Certified bond orders and charges of a C₁₁H₁₁ cation with one pentagon in the Hubbard model

The neutral parent is C₁₁H₁₁, with the SMILES [CH2]C1=C(C(=C)C=C)C(=C)C=C1. Its 11 carbons, numbered in that order, have one π orbital each, and the 11 bonds are 1–2–3–4–5, 6–7, 8–9, 10–11, 2–11, 3–8, 4–6 and 8–10. The Hamiltonian is H = −t Σ hᵢⱼ + U Σ nᵢ↑nᵢ↓, where hᵢⱼ = Σσ (c†ᵢσ cⱼσ + h.c.) hops along a bond. Here t = 1 and U = 1.5, so energies are in units of t.

Consider the lowest state of this finite lattice model with 10 π electrons and total spin S = Sᶻ = 0, or the equal mixture if there are several. We bound its expectation values of 12 local operators X, such as h₆₇, n₁₀, n₁↑n₁↓ and S₆·S₇. A bond's order is ⟨hᵢⱼ⟩/2.

Bounds are rounded outwards (lower ones down, upper ones up). Ratios and percentages come from the printed numbers.

The Hückel levels are −2.362, −1.675, −1.247, −0.826, −0.539, 0, 0.445, 0.680, 1.508, 1.802 and 2.214, so 10 free electrons close a shell below a gap of 0.539. Atom by atom, the frontier orbitals are (0.31, 0.17, 0.14, −0.26, −0.48, 0.20, 0.36, 0.17, 0.31, −0.36, −0.36) at −0.539 and (0.50, 0, −0.50, 0, 0.50, 0, 0, 0, 0.50, 0, 0) at 0. A Lanczos vector of spin 0 over 213,444 determinants shows that the lowest singlet has ⟨H⟩ ≤ −10.3250, against −9.8270 for the best determinant found, a correlation energy of 0.4980. So that singlet's ⟨X⟩ lies between the least and greatest values over all moments that obey its ceiling on ⟨H⟩, make ⟨A†B⟩ a positive semidefinite matrix, and have ⟨A†Z⟩ = 0 for Z = Σnᵢ − 10 and the total Sᶻ and S⁺. They are also invariant under spin rotations and the symmetry (1↔9, 2↔8, 10↔11). A and B run over 1, cᵢσ, nᵢ, nᵢ↑nᵢ↓, cᵢ↑cᵢ↓ and the spins Sᵢ and the families below, together with adjoints, spin-rotated images and i ↔ j.

level | added | moments | ⟨H⟩ ≥ | room under the ceiling | room/correlation energy | seconds for all X
1 | nᵢ↓cᵢ↑ on the 11 atoms | 350 | −10.6974 | 0.3724 | 75% | 5.5
2 | Sᶻᵢcⱼ↑ + S⁻ᵢcⱼ↓ on the 11 bonds | 688 | −10.4849 | 0.1599 | 32% | 16
3 | Sᶻᵢcₖ↑ + S⁻ᵢcₖ↓ on the 15 pairs i, k two bonds apart; c†ᵢσ cⱼσ′ and cᵢσ cⱼσ′ on the 11 bonds | 1751 | −10.4072 | 0.0822 | 17% | 130
4 | stationarity conditions, ⟨[H, A†B]⟩ = 0, true of any eigenstate, for A and B of the form cᵢ↑ or nᵢ↓cᵢ↑ | 1827 | −10.4038 | 0.0788 | 16% | 160

Each end of each interval on ⟨X⟩ has its own verified certificate.

X | free electrons | level 1 | level 2 | level 3 | level 4 | symmetry-averaged trial state
h₁₂ | 1.481 | [0.91, 1.77] | [1.13, 1.67] | [1.228, 1.611] | [1.313, 1.521] | 1.462
h₂₃ | 0.943 | [0.38, 1.24] | [0.58, 1.13] | [0.680, 1.071] | [0.774, 0.967] | 0.885
h₂,₁₁ | 0.858 | [0.31, 1.40] | [0.49, 1.21] | [0.575, 1.090] | [0.711, 0.969] | 0.812
h₄₆ | 0.807 | [0.08, 1.49] | [0.33, 1.29] | [0.456, 1.142] | [0.660, 0.958] | 0.783
h₆₇ | 1.825 | [0.87, 1.99] | [1.23, 1.94] | [1.410, 1.894] | [1.531, 1.773] | 1.726
h₆₇ − h₄₆ | 1.018 | [−0.44, 1.83] | [0.04, 1.56] | [0.337, 1.396] | [0.591, 1.108] | 0.943
n₁ | 0.645 | [0.45, 1.18] | [0.55, 1.05] | [0.618, 0.969] | [0.705, 0.885] | 0.779
n₁₀ | 1.038 | [0.63, 1.21] | [0.80, 1.13] | [0.865, 1.088] | [0.903, 1.030] | 1.000
n₁↑n₁↓ | 0.104 | [0.00, 0.25] | [0.012, 0.183] | [0.025, 0.153] | [0.054, 0.112] | 0.083
n₁₀↑n₁₀↓ | 0.269 | [0.00, 0.34] | [0.06, 0.28] | [0.100, 0.254] | [0.120, 0.218] | 0.189
S₄·S₆ | −0.061 | [−0.61, 0.61] | [−0.30, 0.06] | [−0.203, 0.014] | [−0.169, −0.003] | −0.077
S₆·S₇ | −0.312 | [−0.68, 0.68] | [−0.57, −0.21] | [−0.527, −0.284] | [−0.445, −0.339] | −0.422

Level 2 proves that bond 6–7 has a higher order than 4–6. Level 3 proves that atom 1 has a positive π charge. Level 4 proves that the interaction lowers ⟨S₆·S₇⟩. No level proves that the interaction lowers ⟨n₁↑n₁↓⟩, as in the trial state. Subtracting level 4's intervals of h₆₇ and h₄₆ would give [0.573, 1.113], 1.04 times as wide as bounding the difference itself. Stationarity narrows the intervals by 24% for S₄·S₆ up to 57% for h₄₆.

A worse trial state raises the ceiling. At level 3 the interval for h₄₆ then grows like this:

ceiling raised by | room | interval | width/√room
0 | 0.0822 | [0.456, 1.142] | 2.4
0.08 | 0.1622 | [0.309, 1.267] | 2.4
0.2 | 0.2822 | [0.145, 1.398] | 2.4
1 | 1.0822 | [−0.512, 1.812] | 2.2

From the first row to the third, the width goes as the room to the power 0.49, near the ½ expected if the least energy at fixed ⟨X⟩ is quadratic in ⟨X⟩.